Raising a lower bound with batches of operators: 6 electrons in 7 orbitals of NO⁻ at 2.90 Å

NO⁻, with its nuclei 2.90 Å apart along z. We keep 6 electrons in 7 localized RHF/cc-pVTZ orbitals, and freeze the other 10. Filled in the mean field: 1 = s(N), 2 = px(N), 3 = σ(N–O). Empty: 4 = σ*(N–O), 5 = py(N), 6 = outer px(N), 7 = outer pz(N). Outer orbitals lie beyond the valence shells.

Let a_p and b_p remove an up and a down electron from orbital p, and E_pq = a_p†a_q + b_p†b_q. Then H = Σ h_pq E_pq + ½ Σ (pq|rs) (E_pq E_rs − δ_qr E_ps) is defined by these rounded integrals, with h_pq = h_qp and (pq|rs) = (qp|rs) = (rs|pq). Any others are set to zero. That can drop small repulsion integrals, apart from their mean field, which we add to h. With that and the rounding, this H is only a model of the active space. Energies are in millihartree.
h11 = −3400, h22 = −2828, h33 = −2588, h44 = −1210, h55 = −3013, h66 = −1805, h77 = −1788, h13 = −70, h14 = −11, h17 = 16, h26 = −757, h34 = −608, h37 = −674, h47 = −421
(11|11) = 675, (11|22) = 621, (11|33) = 549, (11|44) = 244, (11|55) = 670, (11|66) = 549, (11|77) = 539, (22|22) = 625, (22|33) = 508, (22|44) = 239, (22|55) = 606, (22|66) = 552, (22|77) = 504, (33|33) = 526, (33|44) = 309, (33|55) = 544, (33|66) = 460, (33|77) = 507, (44|44) = 680, (44|55) = 247, (44|66) = 229, (44|77) = 282, (55|55) = 728, (55|66) = 544, (55|77) = 540, (66|66) = 522, (66|77) = 473, (77|77) = 520
(12|12) = 124, (13|13) = 99, (14|14) = 17, (15|15) = 134, (16|16) = 39, (17|17) = 38, (23|23) = 27, (25|25) = 34, (26|26) = 140, (27|27) = 15, (34|34) = 100, (35|35) = 30, (36|36) = 13, (37|37) = 118, (47|47) = 45, (56|56) = 16, (57|57) = 16, (67|67) = 25
(11|13) = −23, (11|14) = −11, (11|17) = −16, (11|26) = 183, (11|34) = 148, (11|37) = 159, (11|47) = 98, (22|26) = 174, (22|34) = 129, (22|37) = 136, (22|47) = 87, (33|13) = 32, (33|14) = 11, (33|26) = 131, (33|34) = 105, (33|37) = 124, (33|47) = 75, (44|13) = 24, (44|14) = 15, (44|26) = 29, (44|34) = −130, (44|37) = 38, (44|47) = −67, (55|26) = 184, (55|34) = 144, (55|37) = 161, (55|47) = 99, (66|26) = 157, (66|34) = 111, (66|37) = 125, (66|47) = 79, (77|13) = 22, (77|26) = 143, (77|34) = 109, (77|37) = 137, (77|47) = 84
(12|16) = 44, (12|23) = 11, (13|14) = 41, (13|17) = 39, (14|17) = 18, (15|35) = 12, (23|24) = 11, (23|67) = 22, (25|56) = 13, (26|34) = 56, (26|37) = 100, (26|47) = 50, (27|36) = 14, (34|37) = 55, (34|47) = 60, (35|45) = 12, (35|57) = 12, (37|47) = 50

E₀ is the lowest energy of this finite-basis H for 6 electrons with total spin 0. ⟨H⟩ is linear in the moments γ_pq = ⟨E_pq⟩ and Γ(pq|rs) = ⟨E_pq E_rs⟩ − δ_qr γ_ps, the spin-free one- and two-electron reduced density matrices (RDMs). As H is real, we can take the state to be real, with γ_pq = γ_qp and Γ(pq|rs) = Γ(rs|pq) = Γ(qp|sr). Minimizing ⟨H⟩ over all values of the moments that meet a chosen set of necessary conditions is a semidefinite program, and gives a lower bound (the variational 2-RDM method, or bootstrap).

Our operators are the excitations E_pq, the triplet excitations M_pq = √6 b_p†a_q, the singlet pairs S_pq = b_q a_p + b_p a_q, the triplet pairs T_pq = √6 a_q a_p, the hole pairs S† and T†, and c_p = √2 a_p and c†. The square roots only clear fractions. Averaging a state over all directions of its spin leaves γ and Γ unchanged, so we always do so, for trial states too. Then γ and Γ determine the averages of our operators' products, through ⟨a_p†a_q⟩ = γ_pq/2, ⟨a_p†b_r†b_s a_q⟩ = [2Γ(pq|rs) + Γ(ps|rq)]/6 and ⟨a_p†a_r†a_s a_q⟩ = [Γ(pq|rs) − Γ(ps|rq)]/6, and the same with a and b exchanged.

The N-representability conditions that we impose are:
- Sum rules, two for the number of electrons and one for the total spin: Σ γ_pp = 6, Σ_r Γ(pq|rr) = 5γ_pq and Σ_r Γ(pr|rq) = −γ_pq.
- The square O†O has ⟨O†O⟩ ≥ 0 for every real combination O of the operators in a chosen basis, so that their moment matrix ⟨A†B⟩ is positive semidefinite. It has a block for each type of operator, and the constant 1 counts as type E. Complete blocks give the P (S, T), Q (S†, T†) and G (E, M) conditions.

For a cubic operator O, the three-body terms cancel in the anticommutator {O†, O} = O†O + OO†, which we take as its square. So ⟨{O†, O}⟩ ≥ 0 is one more condition on the same moments (Erdahl). Cubic operators in the basis get blocks of their own, with entries ⟨{A†, B}⟩. The blocks Ec and Ma hold the products E_pq c_r (spin 1/2) and M_pq a_r (spin 3/2), and if complete they give the T2 condition. Sc and Ta hold S_pq c_r (spin 1/2) and T_pq a_r (spin 3/2), and give T1. Not all are independent, as S_pq c_r + S_qr c_p + S_rp c_q = 0.

This H is small enough to diagonalize, so we do that first. To make a trial state, we take the main kets of the exact lowest state, and optimize and round their amplitudes. This trial state, which we don't normalize, gives an upper bound. In its kets, pq creates the singlet pair a_p†b_q† + a_q†b_p†, and pp creates a_p†b_p†.
ψ = 500|11 22 33⟩ − 154|11 33 55⟩ − 144|11 22 44⟩ − 141|11 22 34⟩ + 66|11 34 55⟩ + 57|11 44 55⟩ − 42|22 33 55⟩ − 41|11 22 47⟩ − 33|11 33 66⟩ − 32|11 22 55⟩ − 25|11 26 34⟩ + 19|11 22 37⟩ − 19|11 22 77⟩ + 15|14 22 33⟩ − 14|11 26 37⟩ + 14|11 47 55⟩ + 12|22 44 55⟩ + 11|11 26 33⟩ + 11|11 44 66⟩ + 11|22 34 55⟩ − 10|11 26 44⟩ − 9|13 22 44⟩ + 8|11 34 66⟩ − 7|14 33 55⟩ + 6|11 26 47⟩ + 6|11 47 66⟩ + 6|33 55 66⟩ + 5|11 23 67⟩ + 5|11 55 77⟩ − 5|22 33 47⟩ − 5|22 33 66⟩ − 5|22 33 77⟩ − 4|11 37 55⟩ + 4|11 55 66⟩ + 4|13 44 55⟩ − 4|22 33 44⟩ + 4|22 47 55⟩ − 3|11 22 66⟩ + 3|11 26 55⟩ − 3|11 33 77⟩ + 3|11 66 77⟩ − 3|13 22 47⟩ − 3|13 22 55⟩ + 3|26 33 55⟩ − 2|11 37 66⟩ + 2|22 34 77⟩ + 2|22 55 77⟩ + 2|26 37 55⟩ + 2|33 47 55⟩ + 2|33 55 77⟩ − 2|34 55 66⟩ − 2|44 55 66⟩ − |11 24 67⟩ − |13 26 44⟩ + |13 47 55⟩ + |14 26 33⟩ − |14 26 37⟩ − |17 22 34⟩ + |22 44 66⟩ + |22 44 77⟩ − |26 33 47⟩ + |26 34 55⟩ − |26 47 55⟩ − |34 55 77⟩
Its energy is U ≈ −9693.410, and its correlation energy, counted from its first ket, is 99. The orbitals hold 1.98, 1.78, 1.69, 0.29, 0.22, 0.02 and 0.02 electrons. By the gap we mean U minus the lower bound, and by a gain or loss a rise or fall of the lower bound. We also use E₀ to judge our progress and decide when to stop.

We start with every linear and quadratic operator in the basis. The bound is then −9702.87.

For a large molecule, one solve for each operator is too slow, so here we add batches of up to 7. A candidate is an operator or small group that would give its block a negative eigenvalue at the minimizer, and its square is that of the lowest eigenvector. In each round we shortlist up to 80 candidates, by cheap estimates that use ψ. Choices are made before rounding, and ties or very near ties are broken arbitrarily. Gains, losses and computed bounds follow from the rounded gaps, so a very small gain or loss shows as zero. Moments, matrix entries, weights and other diagnostics are each rounded from unrounded values, so they can disagree in the last digits, or show as zero when small. Numbers are computed in floating point unless they are called proved. Proved bounds are rounded outwards, and the windows between them come from the printed numbers, as do percentages. By the minimizer we mean the optimal moments, taken near their analytic centre if they aren't unique.

If a square averages to −v at the minimizer, forcing it up to zero should raise the bound by about kv²/2, where k is its stiffness. A new operator often gains more than that, since it allows other squares too. One extra solve gives the stiffness of every square: 1/k = gᵀ(∇²Φ)⁻¹g, where g is the gradient of that average with respect to the independent moments, and Φ = −μ Σ log det is the interior-point solver's barrier, summed over the blocks and scalar inequalities, at the central path's point with μ = gap/200.

Candidates can overlap, if they push the minimizer the same way. With C_ij = g_iᵀ(∇²Φ)⁻¹g_j, the overlap of two is C_ij/√(C_ii C_jj), and a batch's joint estimate is the maximum of w·v − wᵀCw/2 over weights w ≥ 0. We fill batches in several ways: by violation per operator, by estimate per operator, by whatever adds most to the joint estimate per operator, and by estimate within each of the two most promising blocks, if that gives a full batch that is new. To offset the factors √6, we divide the violations in blocks Ma and Ta by 1.5 before comparing them. We then solve again for each batch and keep the best. The gains of single candidates and pairs are shown only for comparison, and the pairs are mostly those with the lowest and highest overlaps.

The dual solution is a certificate: it writes ⟨H⟩ as the bound plus nonnegative terms, such as weighted squares. A term's slack is its value in ψ, so the slacks add up to the gap and show where the bound, or ψ, falls short. In a tight certificate, an operator's square can therefore have a large weight only if the operator nearly annihilates ψ. A certificate's split into squares isn't unique, so squares that we quote in different places can come from different splits.

Round 1. The gap is 9.46.
Slack in each block or other part of the certificate, leaving out any that rounds to zero: E 4.2, M 1.4, S 1.4, S† 1.7, T 0.8.
Terms with most slack, taking at most one from each block: the square of E26 + 0.8 E37 − 0.35 E44 − 0.3 + … with weight 303 has 1.8; the square of S11† + 0.21 S22† + 0.2 S13† + 0.19 S33† + … with weight 167 has 1.2.
The candidates in any of the batches:
add | lowest eigenvector of the enlarged matrix | eigenvalue −v | eigenvector's square in ψ | k | kv²/2 | gain
M23a5, M24a5, M42a5, M52a4 | 0.7 M52a4 + 0.6 M42a5 + 0.3 M24a5 − 0.3 M23a5 | −0.19 | 0.19 | 11 | 0.20 | 0.26
M43a4, M54a5 | 0.9 M54a5 + 0.4 M43a4 | −0.088 | 0.0067 | 19 | 0.07 | 0.17
M54a5 | M54a5 | −0.019 | 0 | 12 | <0.01 | 0.01
M62a6 | M62a6 | −0.0053 | 0.00086 | 3000 | 0.04 | 0.06
S12c6 | S12c6 | −0.00013 | 0.013 | 1000 | <0.01 | 0.00
S22c3, S44c3, S55c3, S55c4 | 0.7 S55c3 − 0.7 S44c3 + 0.3 S22c3 − 0.1 S55c4 | −0.23 | 0.25 | 6.2 | 0.16 | 0.23
S33c4, S44c3, S55c4 | 0.7 S44c3 + 0.7 S33c4 + 0.2 S55c4 | −0.12 | 0.10 | 29 | 0.21 | 0.27
S35c2, S45c2 | 0.9 S35c2 + 0.5 S45c2 | −0.082 | 0.035 | 20 | 0.07 | 0.12
S56c1 | S56c1 | −0.00072 | 0.0050 | 1200 | <0.01 | 0.00
Some pairs of them:
one | other | overlap | gain from both
M23a5, M24a5, M42a5, M52a4 | S22c3, S44c3, S55c3, S55c4 | 0.95 | 0.26
M43a4, M54a5 | S35c2, S45c2 | 0.68 | 0.18
M54a5 | S35c2, S45c2 | 0.05 | 0.13
S12c6 | S56c1 | −0.09 | 0.00
The batches:
filled by | candidates | sum of estimates | joint estimate | gain
most violated | S22c3, S44c3, S55c3, S55c4; S35c2, S45c2; M54a5 | 0.23 | 0.25 | 0.39
highest estimates | S33c4, S44c3, S55c4; M23a5, M24a5, M42a5, M52a4 | 0.41 | 0.44 | 0.52
best joint estimate | S33c4, S44c3, S55c4; M23a5, M24a5, M42a5, M52a4 | 0.41 | 0.44 | 0.52
block Ma only | M23a5, M24a5, M42a5, M52a4; M62a6; M43a4, M54a5 | 0.31 | 0.33 | 0.49
block Sc only | S33c4, S44c3, S55c4; S35c2, S45c2; S56c1; S12c6 | 0.28 | 0.25 | 0.37
We keep M23a5, M24a5, M42a5, M52a4, S33c4, S44c3 and S55c4. To see why M52a4 and M24a5 go together, note that (M52a4)†|11 33 55⟩ = (M24a5)†|11 22 33⟩. These kets have amplitudes −154 and 500 in ψ, so they cancel in the adjoint of M52a4 + 0.31 M24a5. Its square averages to 0.56 in ψ, against 1.2 for M52a4 alone. The new certificate has M24a5 in the square of M42a5 + 0.9 M52a4 + 0.42 M24a5 − 0.29 M23a5, with weight 1.1.

Round 2. The gap is 8.94.
The candidates in any of the batches:
add | eigenvector | −v | in ψ | k | kv²/2 | gain
M11a4 | M11a4 | −0.0062 | 0.0020 | 1300 | 0.02 | 0.04
M32a5, M52a3 | 0.7 M42a5 + 0.5 M52a4 − 0.4 M32a5 + 0.2 M52a3 + … | −0.054 | 0.10 | 96 | 0.14 | 0.22
M43a4, M54a5 | 0.9 M54a5 + 0.4 M43a4 | −0.073 | 0.0066 | 22 | 0.06 | 0.14
M53a5, M54a5 | 0.8 M54a5 − 0.5 M53a5 | −0.10 | 0 | 13 | 0.07 | 0.14
M62a6 | M62a6 | −0.0060 | 0.00086 | 2800 | 0.05 | 0.06
M72a6 | M72a6 | −0.0025 | 0.0049 | 3200 | 0.01 | 0.01
S22c3, S55c3 | 0.8 S44c3 + 0.5 S33c4 − 0.4 S55c3 − 0.2 S22c3 + … | −0.070 | 0.092 | 110 | 0.27 | 0.36
S22c4 | 0.7 S44c3 + 0.6 S33c4 + 0.2 S22c4 + 0.2 S55c4 | −0.020 | 0.078 | 72 | 0.01 | 0.04
S35c2, S45c2 | 0.9 S35c2 + 0.5 S45c2 | −0.064 | 0.035 | 20 | 0.04 | 0.08
S47c3 | 0.7 S44c3 + 0.6 S33c4 + 0.2 S47c3 + 0.1 S55c4 | −0.0074 | 0.040 | 250 | 0.01 | 0.03
S56c1 | S56c1 | −0.0035 | 0.0050 | 1100 | 0.01 | 0.01
Some pairs of them:
one | other | overlap | gain from both
M11a4 | M43a4, M54a5 | −0.08 | 0.18
M32a5, M52a3 | S22c3, S55c3 | 0.81 | 0.36
M43a4, M54a5 | S35c2, S45c2 | 0.69 | 0.14
M53a5, M54a5 | S35c2, S45c2 | 0.61 | 0.14
The batches:
filled by | candidates | sum of estimates | joint estimate | gain
most violated | S22c3, S55c3; S35c2, S45c2; M53a5, M54a5; S22c4 | 0.39 | 0.31 | 0.48
highest estimates | S22c3, S55c3; M32a5, M52a3; M62a6; M53a5, M54a5 | 0.53 | 0.36 | 0.53
best joint estimate | S22c3, S55c3; M62a6; M43a4, M54a5; M72a6; M11a4 | 0.41 | 0.40 | 0.56
block Sc only | S22c3, S55c3; S35c2, S45c2; S22c4; S56c1; S47c3 | 0.34 | 0.31 | 0.50
block Ma only | M32a5, M52a3; M62a6; M53a5, M54a5; M11a4; M72a6 | 0.29 | 0.26 | 0.43
We keep M11a4, M43a4, M54a5, M62a6, M72a6, S22c3 and S55c3. The new certificate has M43a4 in the square of M54a5 + 0.51 M43a4 − 0.26 M11a4, with weight 1.9, and its cross terms with M43a4 supply 3.8 of the coefficient 24 of Γ(35|54) in ⟨H⟩.

Round 3. The gap is 8.38.
The candidates in any of the batches:
add | eigenvector | −v | in ψ | k | kv²/2 | gain
M11a3 | 0.6 M11a3 − 0.6 M11a4 − 0.5 M54a5 − 0.2 M43a4 | −0.0071 | 0.0022 | 550 | 0.01 | 0.05
M11a6 | 0.9 M62a6 − 0.3 M11a6 | −0.0015 | 0.0015 | 13000 | 0.01 | 0.03
M13a4 | M11a4 + 0.2 M13a4 + 0.2 M54a5 + … | −0.014 | 0.0052 | 1600 | 0.16 | 0.31
M32a6 | M72a6 − 0.08 M32a6 | −0.0032 | 0.0037 | 6500 | 0.03 | 0.05
M33a4 | 0.6 M54a5 + 0.6 M43a4 + 0.5 M33a4 + 0.2 M11a4 | −0.019 | 0.0054 | 17 | <0.01 | 0.02
M36a7 | M62a6 + 0.018 M36a7 | −0.0015 | 0.00089 | 17000 | 0.02 | 0.04
M44a6 | M62a6 + 0.05 M44a6 | −0.0012 | 0.0017 | 15000 | 0.01 | 0.03
M73a6 | M62a6 − 0.1 M73a6 | −0.0014 | 0.0010 | 15000 | 0.01 | 0.03
S22c4 | 0.7 S44c3 + 0.6 S33c4 − 0.3 S55c3 + 0.2 S22c4 + … | −0.013 | 0.067 | 89 | 0.01 | 0.02
S22c4, S34c1, S44c1 | 0.7 S44c3 + 0.4 S33c4 + 0.4 S44c1 − 0.3 S34c1 + … | −0.033 | 0.058 | 130 | 0.07 | 0.15
S24c3, S34c2, S44c2 | 0.6 S44c2 + 0.6 S24c3 − 0.5 S34c2 | −0.034 | 0.074 | 12 | 0.01 | 0.01
S33c2, S34c2, S44c2 | 0.8 S34c2 − 0.5 S44c2 + 0.07 S33c2 | −0.020 | 0.041 | 110 | 0.02 | 0.03
S34c1, S44c1 | 0.7 S44c3 + 0.4 S44c1 − 0.4 S34c1 + 0.3 S33c4 + … | −0.024 | 0.051 | 220 | 0.06 | 0.12
S47c3 | 0.7 S44c3 + 0.5 S33c4 − 0.3 S55c3 + 0.2 S47c3 + … | −0.0080 | 0.049 | 520 | 0.02 | 0.05
Some pairs of them:
one | other | overlap | gain from both
M11a3 | S33c2, S34c2, S44c2 | 0.02 | 0.08
M33a4 | S33c2, S34c2, S44c2 | −0.18 | 0.06
M36a7 | M73a6 | 0.91 | 0.06
M44a6 | M73a6 | 0.79 | 0.04
The batches:
filled by | candidates | sum of estimates | joint estimate | gain
most violated | M33a4; S22c4; S34c1, S44c1; S24c3, S34c2, S44c2 | 0.08 | 0.07 | 0.16
highest estimates | M13a4; M32a6; S34c1, S44c1; M36a7; S47c3; M11a6 | 0.30 | 0.25 | 0.56
best joint estimate | M13a4; M32a6; S47c3; M36a7; S22c4, S34c1, S44c1 | 0.30 | 0.26 | 0.56
block Ma only | M13a4; M32a6; M36a7; M11a6; M11a3; M73a6; M44a6 | 0.25 | 0.21 | 0.54
block Sc only | S34c1, S44c1; S47c3; S33c2, S34c2, S44c2; S22c4 | 0.11 | 0.08 | 0.23
We keep M11a6, M13a4, M32a6, M36a7, S34c1, S44c1 and S47c3. Note that (M62a6)†|11 23 67⟩ = −(M36a7)†|11 22 33⟩. These kets have amplitudes 5 and 500 in ψ, so they cancel in the adjoint of M62a6 + 0.01 M36a7. Its square averages to 0.00048 in ψ, against 0.00086 for M62a6 alone. The new certificate has M36a7 in the square of M62a6 − 0.23 M11a6 + 0.017 M36a7, with weight 43.

Round 4. The gap is 7.82.
The candidates in any of the batches:
add | eigenvector | −v | in ψ | k | kv²/2 | gain
M11a3 | 0.7 M11a3 − 0.6 M11a4 − 0.2 M54a5 − 0.1 M13a4 + … | −0.0055 | 0.0016 | 1300 | 0.02 | 0.04
M13a6 | 0.8 M11a6 − 0.5 M62a6 + 0.08 M13a6 + … | −0.0014 | 0.00076 | 14000 | 0.01 | 0.03
M13a6, M31a6 | 0.9 M11a6 + 0.4 M31a6 − 0.1 M62a6 + 0.1 M13a6 + … | −0.0037 | 0.0093 | 4800 | 0.03 | 0.06
M31a4 | M11a4 + 0.2 M13a4 + 0.1 M54a5 + 0.08 M31a4 + … | −0.0032 | 0.0017 | 8600 | 0.04 | 0.12
M31a7 | M11a4 + 0.2 M13a4 + 0.1 M31a7 − 0.03 M43a4 + … | −0.00091 | 0.0028 | 21000 | 0.01 | 0.03
M42a6 | M72a6 − 0.1 M42a6 − 0.1 M32a6 + … | −0.0047 | 0.0014 | 7500 | 0.08 | 0.15
M44a6 | M62a6 − 0.2 M11a6 + 0.04 M44a6 + … | −0.0010 | 0.0019 | 25000 | 0.01 | 0.04
M73a7 | 0.8 M54a5 + 0.5 M43a4 + 0.5 M73a7 − 0.07 M13a4 + … | −0.0078 | 0.0012 | 130 | <0.01 | 0.04
S22c4 | 0.7 S44c3 + 0.6 S33c4 − 0.2 S55c3 + 0.2 S22c4 + … | −0.017 | 0.057 | 82 | 0.01 | 0.04
S24c3, S33c2, S34c2, S44c2 | 0.7 S34c2 − 0.6 S44c2 − 0.4 S24c3 + 0.08 S33c2 | −0.031 | 0.045 | 22 | 0.01 | 0.04
T12a6 | T12a6 | −0.012 | 0.0019 | 750 | 0.05 | 0.05
Some pairs of them:
one | other | overlap | gain from both
M11a3 | M31a4 | 0.31 | 0.14
M11a3 | T12a6 | −0.22 | 0.12
M31a4 | M31a7 | 0.52 | 0.12
The batches:
filled by | candidates | sum of estimates | joint estimate | gain
most violated | S22c4; T12a6; S24c3, S33c2, S34c2, S44c2; M73a7 | 0.07 | 0.08 | 0.16
highest estimates | M42a6; T12a6; M31a4; M11a3; M13a6, M31a6; S22c4 | 0.23 | 0.24 | 0.49
best joint estimate | M42a6; T12a6; M31a4; M11a3; S22c4; M44a6; M13a6 | 0.22 | 0.24 | 0.52
block Ma only | M42a6; M31a4; M11a3; M13a6, M31a6; M44a6; M31a7 | 0.19 | 0.18 | 0.44
We keep M11a3, M13a6, M31a4, M42a6, M44a6, S22c4 and T12a6. The new certificate has M13a6 in the square of M62a6 − 0.47 M11a6 + 0.03 M44a6 − 0.03 M13a6 + …, with weight 56.

Round 5. The gap is 7.30.
The candidates in any of the batches:
add | eigenvector | −v | in ψ | k | kv²/2 | gain
M22a6 | M62a6 − 0.2 M22a6 + 0.08 M11a6 + 0.03 M44a6 + … | −0.0017 | 0.0015 | 3700 | 0.01 | 0.03
M23a6 | M72a6 + 0.2 M54a5 − 0.1 M42a6 + 0.04 M23a6 + … | −0.0012 | 0.0028 | 14000 | 0.01 | 0.04
M31a3 | 0.9 M11a3 − 0.4 M11a4 + 0.2 M31a3 + 0.2 M54a5 + … | −0.0069 | 0.0029 | 2300 | 0.05 | 0.10
M31a6 | 0.9 M11a6 + 0.3 M31a6 − 0.2 M62a6 + 0.1 M13a6 + … | −0.0016 | 0.0042 | 8600 | 0.01 | 0.02
M33a6 | M62a6 + 0.1 M44a6 + 0.1 M33a6 + 0.09 M11a6 + … | −0.0018 | 0.0015 | 12000 | 0.02 | 0.06
M41a3 | 0.9 M11a3 − 0.2 M31a4 + 0.2 M54a5 + 0.1 M41a3 + … | −0.010 | 0.0043 | 1000 | 0.05 | 0.13
M41a4 | 0.9 M11a3 + 0.4 M54a5 + 0.2 M43a4 − 0.2 M41a4 + … | −0.0089 | 0.0053 | 510 | 0.02 | 0.10
M53a5 | 0.9 M54a5 − 0.4 M53a5 + 0.1 M43a4 + … | −0.0080 | 0.00049 | 31 | <0.01 | 0.01
M62a7 | M72a6 + 0.1 M62a7 − 0.09 M42a6 − 0.09 M32a6 + … | −0.00063 | 0.0015 | 33000 | 0.01 | 0.03
S22c1, S33c1, S55c1 | 0.6 S55c1 + 0.5 S44c3 − 0.3 S55c3 + 0.3 S34c1 + … | −0.022 | 0.076 | 73 | 0.02 | 0.04
T23a6 | T12a6 − 0.2 T23a6 | −0.0066 | 0.0015 | 1700 | 0.04 | 0.07
Some pairs of them:
one | other | overlap | gain from both
M31a3 | M31a6 | −0.14 | 0.14
M31a3 | M41a3 | 0.55 | 0.18
M33a6 | M41a4 | −0.02 | 0.17
M41a3 | M41a4 | 0.70 | 0.17
The batches:
filled by | candidates | sum of estimates | joint estimate | gain
most violated | S22c1, S33c1, S55c1; M41a3; M41a4; M53a5; M31a3 | 0.14 | 0.08 | 0.24
highest estimates | M31a3; M41a3; T23a6; M33a6; M41a4; M31a6; M23a6 | 0.20 | 0.15 | 0.42
best joint estimate | M31a3; T23a6; M33a6; M31a6; M23a6; M41a3; M22a6 | 0.19 | 0.16 | 0.41
block Ma only | M31a3; M41a3; M33a6; M41a4; M31a6; M23a6; M62a7 | 0.17 | 0.12 | 0.39
We keep M23a6, M31a3, M31a6, M33a6, M41a3, M41a4 and T23a6.

With 35 operators added, the bound is −9700.29 and the gap is 6.88. We stop here, because none of the batches that we try next would close even a twentieth of the gap.

Gains from completing one block: Ma → 1.82; Sc → 0.64; Ta → 0.02.
Completing every cubic block would leave a gap of 0.984.

The sum-of-squares certificate for the conditions that we chose, rounded to rational numbers and verified in exact arithmetic, proves E₀ ≥ −9700.29. These are some of its main squares:
weight | operator | slack
416 | E26 + 0.4 E37 − 0.21 E44 + 0.12 E73 + … | 1.5
224 | S11† + 0.16 S13† + 0.16 S22† + 0.15 S55† + … | 0.6
212 | E37 − 0.32 E44 + 0.24 E34 + 0.2 E47 + … | 0.7
158 | S44 − 0.58 S34 − 0.4 S47 + 0.12 S37 + … | 0.1
62 | M11a4 − 0.21 M72a6 + 0.19 M13a4 − 0.18 M11a3 + … | 0.1
5.4 | S44c3 + 0.73 S33c4 + 0.4 S44c1 − 0.38 S34c1 + … | 0.3
Note that S11†|22 33 55⟩ = S55†|11 22 33⟩. These kets have amplitudes −42 and 500 in ψ, so they cancel in S11† + 0.084 S55†. Its square averages to 0.0023 in ψ, against 0.027 for S11† alone.
Since S47 takes an electron from the nearly empty outer pz(N), it nearly annihilates ψ, and its square averages to only 0.023 there.
Since M72a6 takes an electron from the nearly empty outer px(N), and its adjoint takes an electron from the nearly empty outer pz(N), both nearly annihilate ψ, and its square averages to only 0.0049 there.

With the trial state, we have proved −9700.29 ≤ E₀ ≤ −9693.41, a window of 6.88, or 6.9% of ψ's correlation energy. Our earlier diagonalization gave E₀ ≈ −9693.69, so the lower bound is off by 6.60 and the upper by 0.28.